Ten spin-polarized fermions on Haldane's sphere at 2l = 26 with Gaussian repulsion

N = 10 spin-polarized fermions share the 27 orbitals of one Landau level on a sphere, a finite shell with l = 13. That is one flux quantum below the value 2l = 3 N − 3 of Laughlin's ν = 1/3 state. With n_m the number of pairs of angular momentum 2l − m (m odd), and Haldane's pseudopotentials V_m as coefficients,
H = 0.123 n₁ + 0.015 n₃ + 0.002 n₅.
These are the rounded values for exp(−r²/2) in the n = 0 Landau level, with r the chord in magnetic lengths ℓ and radius √13. There is no neutralizing background. Bound the ground-state energy E.

Bounds are rounded outwards (lower ones down, upper ones up), and the certificate's constant down. Gaps come from the printed numbers, and the shares of the excess are rounded to sum to 100%.

The 13 numbers n_m ≥ 0 sum to 45. Spread evenly over the pair states they give 0.906, the mean energy of all 8,436,285 states. The occupations 100001111000000001111000001 of the L_z orbitals give E ≤ 0.483. An unrestricted determinant (0.2 s) gives E ≤ 0.384. The best vector in 165,821 occupation states (14 s) gives E ≤ 0.232. Gaps to the best upper bound are given as shares of the 0.674 gained below that mean.

Minimizing ⟨H⟩ over mean n_m, under conditions that every state obeys, bounds E from below. The rank-k density multipole has the square G_k = 10 + 2 Σ R_k(m) n_m ≥ 0, where the 6j symbol in R_k(m) = 27(−1)^m{13 13 26−m; 13 13 k} makes it a polynomial in x = (26 − m)(27 − m)/364 − 1: R₁ = x, R₂ = (1092 x² + 3 x − 364)/725.
The G_k with k ≤ 1 leave the bound at the trivial 0.
With G₁ and G₂ alone, the minimum 0.034 has n₅ ≈ 17.47, n₇ ≈ 17.02 and n₂₅ ≈ 10.51, where R₂ ≈ −0.392, −0.499, 0.984 and G₁ = G₂ = 0. Dually, with rounded multipliers, every V_m ≥ 0.0020 + 0.0067 R₁ + 0.0047 R₂, and Σ R_k n_m ≥ −5, so E ≥ 45·0.0020 − 5·0.0114 ≥ 0.033.
With G₁, …, G₃ alone, the minimum 0.115 has n₃ ≈ 4.98, n₅ ≈ 20.55, n₁₅ ≈ 13.45 and n₁₇ ≈ 6.02, where R₃ ≈ −0.433, −0.364, 0.314, 0.068 and G₁ = G₂ = G₃ = 0. Dually, again with rounded multipliers, every V_m ≥ 0.0097 + 0.0259 R₁ + 0.0255 R₂ + 0.0129 R₃, so E ≥ 45·0.0097 − 5·0.0643 ≥ 0.115.
With G₁, …, G₄ alone, the minimum 0.127 has n₃ ≈ 6.05, n₅ ≈ 18.45, n₁₃ ≈ 5.51, n₁₅ ≈ 12.80 and n₂₅ ≈ 2.19, where R₄ ≈ −0.338, 0.111, −0.285, −0.430, 0.945 and G₁ = G₂ = G₃ = G₄ = 0.
With G₁, …, G₈ alone, the minimum 0.128 has n₃ ≈ 6.15, n₅ ≈ 18.19, n₁₃ ≈ 8.67, n₁₅ ≈ 7.76, n₁₉ ≈ 1.17 and n₂₁ ≈ 3.07, where R₇ ≈ 0.330, −0.234, −0.202, −0.314, 0.384, 0.312 and G₁ = G₂ = G₃ = G₄ = G₇ = 0.
Each row gives the bound, and the multipole that its minimum violates most, both from unrounded n_m.
conditions | E ≥ | gap | worst multipole | time
G_k, k ≤ 1 | 0.000 | 34% | G₂ = −33 | <1 ms
G_k, k ≤ 2 | 0.034 | 29% | G₃ = −26 | <1 ms
G_k, k ≤ 3 | 0.115 | 17% | G₄ = −4.6 | <1 ms
G_k, k ≤ 4 | 0.127 | 16% | G₇ = −8.6 | <1 ms
G_k, k ≤ 5 | 0.127 | 16% | G₇ = −8.6 | <1 ms
G_k, k ≤ 6 | 0.127 | 16% | G₇ = −8.6 | 1 ms
G_k, k ≤ 8 | 0.128 | 15% | G₁₃ = −4.0 | 2 ms
G_k, k ≤ 10 | 0.128 | 15% | G₁₃ = −4.0 | 6 ms
G_k, k ≤ 12 | 0.128 | 15% | G₁₃ = −4.0 | 4 ms
G_k, k ≤ 16 | 0.130 | 15% | all ≥ 0 | 7 ms
Onsager's choice, subtracting the potential's own multipole expansion, gives −0.659 (gap 132%).

A rounded certificate for the full linear program subtracts
0.0141 G₁ + 0.0139 G₂ + 0.008 G₃ + 0.0022 G₄ + 0.0002 G₇ + 0.0004 G₁₃ + 0.0008 G₁₄ + 0.0008 G₁₅ + 0.0003 G₁₆
from H, leaving the constant −0.40700 and pair energies ≥ 0.01186. So E ≥ 45·0.01186 − 0.40700 ≥ 0.126. The best trial state's excess of 0.106 over that sits, by unrounded values, in n₁ (40%), G₃ (17%), G₄ (13%), G₂ (8%), G₁₅ (4%) and G₁₄ (4%), with the other 14% in smaller terms. The unrounded certificate, which isn't printed, proves the stronger 0.130.

For cubic O, O†O + OO† has no three-body part, so it constrains the n_m too. Its positivity for O = a†a†a† (T1: 35 blocks up to 5×5, 90 ms) gives 0.135 (gap 14%). Adding O = a†a†a (T2: 39 blocks up to 13×13, 0.3 s) gives 0.169 (gap 9.3%). In all, 0.169 ≤ E ≤ 0.232, with the lower bound from the run with T2, whose own certificate isn't printed.

The mean n_m for m ≤ 19 at each optimum, and the structure factor from all the unrounded n_m (uncertified):
m | x | spread evenly | linear program | + T1, T2 | best trial
1 | 0.79 | 6.54 | 0 | 0.00 | 0.54
3 | 0.52 | 6.03 | 6.37 | 10.22 | 10.04
5 | 0.27 | 5.51 | 17.41 | 8.14 | 6.77
7 | 0.04 | 5.00 | 0.63 | 4.31 | 4.51
9 | −0.16 | 4.49 | 0 | 2.99 | 4.17
11 | −0.34 | 3.97 | 2.21 | 3.60 | 4.19
13 | −0.50 | 3.46 | 3.84 | 4.29 | 3.95
15 | −0.64 | 2.95 | 9.17 | 3.94 | 3.37
17 | −0.75 | 2.44 | 2.49 | 3.07 | 2.66
19 | −0.85 | 1.92 | 1.31 | 2.07 | 2.01
G_k/10 for k = 1, …, 12, linear program: 0, 0, 0, 0, 2.60, 2.12, 0, 0.60, 0.91, 1.20, 1.71, 0.52.
+ T1, T2: 0.00, 0.04, 0.13, 0.40, 1.62, 1.66, 1.20, 1.02, 0.86, 0.69, 0.55, 0.46.
Best trial: 0.02, 0.06, 0.22, 0.59, 1.28, 1.55, 1.31, 1.03, 0.80, 0.63, 0.52, 0.46.

Adding ⟨H⟩ ≤ 0.232 and extremizing each quantity proves that every ground state has ⟨n₁⟩ ≤ 0.77, 7.84 ≤ ⟨n₃⟩ ≤ 13.73, 7.57 ≤ ⟨G₆⟩ ≤ 29.40 and G₁ ≤ 2.79. As L(L + 1) = 182 G₁, its angular momentum is L ≤ 22, out of a possible 85.